Bounds from concavity in the spinless t–V model on the square tube at n = 1/2

Spinless fermions move on an infinite one-dimensional lattice with sites A, B, C and D in each cell. Each cell's bonds, with the far end's cell offset in brackets, are of two types:
  α (legs): A–A(1), B–B(1), C–C(1), D–D(1), with t = 1, V = 2
  β (rungs): A–B, A–D, B–C, C–D, with t = 0.5, V = 1
Each site has four bonds.

  H = Σ_bonds [−t T_ij + V q_i q_j],

with T_ij = c†_i c_j + h.c. and q_i = n_i − ½. There are n = 1/2 fermions per site, or 2 per cell, and e is the ground-state energy per site. Let x = 0.5 be the hopping on the β bonds. What do energy bounds at other values of x prove about w = ⟨∂H/∂x⟩ per site, in any ground state at x = 0.5?

Bounds on e and w are rounded outwards (lower ones down, upper ones up). Gaps come from the printed numbers.

Here w = −⟨T_ij on β bonds⟩, averaged over equivalent terms. The ground state at x = 0.5 is a trial state at any other x, so e(x) ≤ e(0.5) + (x − 0.5)w. A lower bound at a larger x therefore limits w from below, and one at a smaller x from above.

Lower bounds come from Anderson's argument. In a symmetry-averaged state equivalent terms have equal means, so one cell of H has the same mean as any cluster operator h with the same total coefficient for each type of term. That mean is at least the lowest level of h over all particle numbers. All sites are equivalent. The coefficients are optimized on the sites A0 B0 A1 B1 C1 B2, and then on A0 B0 C0 D0 A1 B1 C1 D1 A2 B2 C2 D2 A3, in 2 s a point. Sites are named by position, so B1 is site B of cell 1. Upper bounds are from matrix-product states of bond dimension up to 56. The gap between the two is given relative to the energy that the upper bound gains over uncorrelated sites, filled at random. These have energy 0.

At x = 0.5, with sites numbered from 1 as listed, the coefficients on six sites round to
  h = −0.36 T_13 − 1.45 T_24 − 2.19 T_46 − 0.25 T_12 − 0.83 T_34 − 0.92 T_45 − 0.33 q_1 q_3 + 6.39 q_2 q_4 + 1.94 q_4 q_6 − 0.01 q_1 q_2 + 3.69 q_3 q_4 + 0.32 q_4 q_5.
With 0, 1, 2, … fermions the lowest levels are about 3.00, −4.602, −4.598, −4.49, −4.598, −4.602, 3.00. The proved minimum gives e ≥ −4.6021/4 ≥ −1.151. A separate certificate, not shown, has less rounded coefficients, and its own minimum over all particle numbers gives −1.150.

At x = 1, the coefficients on six sites round to
  h = −0.37 T_13 − 1.43 T_24 − 2.2 T_46 − 0.56 T_12 − 1.57 T_34 − 1.87 T_45 + 0.42 q_1 q_3 + 6.73 q_2 q_4 + 0.85 q_4 q_6 − 0.77 q_1 q_2 + 4.44 q_3 q_4 + 0.33 q_4 q_5.
The levels are about 3.00, −5.09, −5.212, −5.10, −5.212, −5.09, 3.00. The proved minimum gives e ≥ −5.2120/4 = −1.303.

The table's other lower bounds, including all those on 13 sites, come from separate certificates that are not shown. Unless stated otherwise, what follows uses the better lower bound in each row.
x | lower bound, 6 sites | lower bound, 13 sites | upper bound | gap
0 | −1.093 | −1.042 | – | –
0.125 | −1.097 | −1.045 | – | –
0.25 | −1.109 | −1.052 | −0.990 | 6.3%
0.375 | −1.127 | −1.064 | – | –
0.5 | −1.150 | −1.079 | −1.014 | 6.4%
0.75 | −1.215 | −1.118 | – | –
1 | −1.303 | −1.169 | −1.113 | 5.0%
1.5 | −1.535 | −1.328 | – | –
2 | −1.813 | −1.549 | – | –

The chords from x = 0.5 are:
  to 0: w ≤ (−1.014 + 1.042)/0.5 ≤ 0.056
  to 0.125: w ≤ (−1.014 + 1.045)/0.375 ≤ 0.083
  to 0.25: w ≤ (−1.014 + 1.052)/0.25 ≤ 0.152
  to 0.375: w ≤ (−1.014 + 1.064)/0.125 ≤ 0.400
  to 0.75: w ≥ (−1.118 + 1.014)/0.25 ≥ −0.416
  to 1: w ≥ (−1.169 + 1.014)/0.5 ≥ −0.310
  to 1.5: w ≥ (−1.328 + 1.014) ≥ −0.314
  to 2: w ≥ (−1.549 + 1.014)/1.5 ≥ −0.357
So −0.310 ≤ w ≤ 0.056, from x = 1 and 0. The trial state has −0.128 (uncertified). With six sites the range is −0.521 to 0.158. The short chord to 0.75 is not the best, and over so small a step the gap 0.065 amounts to 0.26 in w.

At x = 0.25 the best chords go to 1 and 0: w ≥ (−1.169 + 0.990)/0.75 ≥ −0.239 and w ≤ (−0.990 + 1.042)/0.25 ≤ 0.208, against −0.063 in the trial state.
At x = 1 the best chords go to 1.5 and 0.25: w ≥ (−1.328 + 1.113)/0.5 ≥ −0.430 and w ≤ (−1.113 + 1.052)/0.75 ≤ −0.081, against −0.269 in the trial state.
These two ranges overlap, so they do not prove that w changes at all. Concavity also fills in the table: e(0.625) is at least the average of −1.079 and −1.118, so at least −1.099, and at most −1.014 + 0.125 × (0.056) ≤ −1.007.